Quantum Max Cut on a graph with 7 vertices and 9 edges

On 7 qubits, hᵢⱼ = (1 − SWAPᵢⱼ)/2 projects on a singlet. Bound the top eigenvalue λ of Σ hᵢⱼ over the 9 edges 1–2, 1–6, 2–3, 3–4, 3–6, 3–7, 4–5, 5–6, 6–7.

Bounds are rounded outwards (lower ones down, upper ones up). Percentages come from the printed bounds, and the share of λ that the matching achieves is rounded down.

Any state's score bounds λ from below. A maximum cut, {1,3,5,7} | {2,4,6}, misses 3–7, and scores 8/2 as a product state. Singlets on the matching 1–6, 3–7, 4–5 leave 1/4 on the other edges, and score 3 + 6/4 = 4.5.

From above, a star of d edges has Σh ≤ (d+1)/2, so the positive parts of 2⟨h⟩ − 1 form a fractional matching. Its dual, yᵢ + yⱼ ≥ 1 with y = 1/2 on every vertex, gives λ ≤ (9 + 3.5)/2 = 6.25.

Squares of Hermitian operators are nonnegative, and expand by h² = h and {hᵢⱼ, hᵢₖ} = (hᵢⱼ + hᵢₖ − hⱼₖ)/2. Images are under the 4 symmetries generated by (1 2)(3 6)(4 5) and (1 4)(2 5)(3 6).
  (3 − 2(h₁₂ + h₁₆))² = 9 − 6(h₁₂ + h₁₆) − 2h₂₆, weight 24, 4 images
  (10 − 5(h₁₆ + h₅₆) − 2h₃₆ − 4h₆₇)² = 100 − 47.5(h₁₆ + h₅₆) − 22h₃₆ − 40h₆₇ − 5(h₁₃ + h₃₅) − 12.5h₁₅ − 10(h₁₇ + h₅₇) − 4h₃₇, weight 3, 2 images
  (3 − 2(h₃₆ + h₃₇ + h₆₇))² = 9 − 6(h₃₆ + h₃₇ + h₆₇), weight 26
The weighted sum is ≥ 0, with constant 4×24×9 + 2×3×100 + 26×9 = 1698. Dropping non-edges, each coefficient of −h should reach 288:
  1–2, 4–5: 2×24×6 = 288
  1–6, 2–3, 3–4, 5–6: 24×6 + 3×47.5 = 286.5, short by 1.5 each
  3–6: 2×3×22 + 26×6 = 288
  3–7, 6–7: 3×4 + 3×40 + 26×6 = 288
Since h ≤ 1, λ ≤ (1698 + 6)/288 < 5.9167.

Diagonalization certifies 5.46947 ≤ λ ≤ 5.46948. Measured from the lower end, the stars are 14% off and these squares 8.2%. At level k of a hierarchy, a semidefinite program finds the best sum of squares of degree-k polynomials in Paulis or swaps:
  Pauli level 1 (8 moments): λ ≤ 7.7226, 41% off
  swap level 1 (41 moments): λ ≤ 5.5376, 1.2% off
  Pauli level 2 (41 moments): λ ≤ 5.4904, 0.38% off
  swap level 2 (73 moments, 0.3 s): λ ≤ 5.46948, <0.001% off

Uncertified ⟨h⟩ at swap level 1 (in brackets, the top eigenstate), for one edge of each symmetry class: 0.78 (0.78) on 1–2, 0.65 (0.65) on 1–6, 0.54 (0.59) on 3–6, 0.41 (0.35) on 3–7. The relaxation puts 7.584 on the 21 pairs within {1…7}, where a total spin ≥ 1/2 allows (7 − 1)(7 + 3)/8 = 7.5. That constraint alone gives 5.5271, closing 15% of the gap.

Total spin 7/2 scores 0. For each lower total spin S, the top eigenvalue, and its bound from swap level 1 with ⟨hS²⟩ = S(S+1)⟨h⟩ imposed:
  S = 5/2, irrep [6,1], dimension 7 − 1 = 6: x/2 ≈ 2.866, where x² − 8x + 13 = 0; bound 2.867
  S = 3/2, irrep [5,2], dimension 21 − 7 = 14: 4.605; bound 4.646
  S = 1/2, irrep [4,3], dimension 35 − 21 = 14: x/2 ≈ 5.469, where x⁴ − 28x³ + 280x² − 1184x + 1779 = 0; bound 5.501
Only S = 1/2 has a bound reaching λ.

By the printed squares alone, the matching achieves 4.5/5.9167 ≥ 76.0% of λ. With an integral matching the star formula would read (9 + 3)/2 = 6, and the squares prove that too.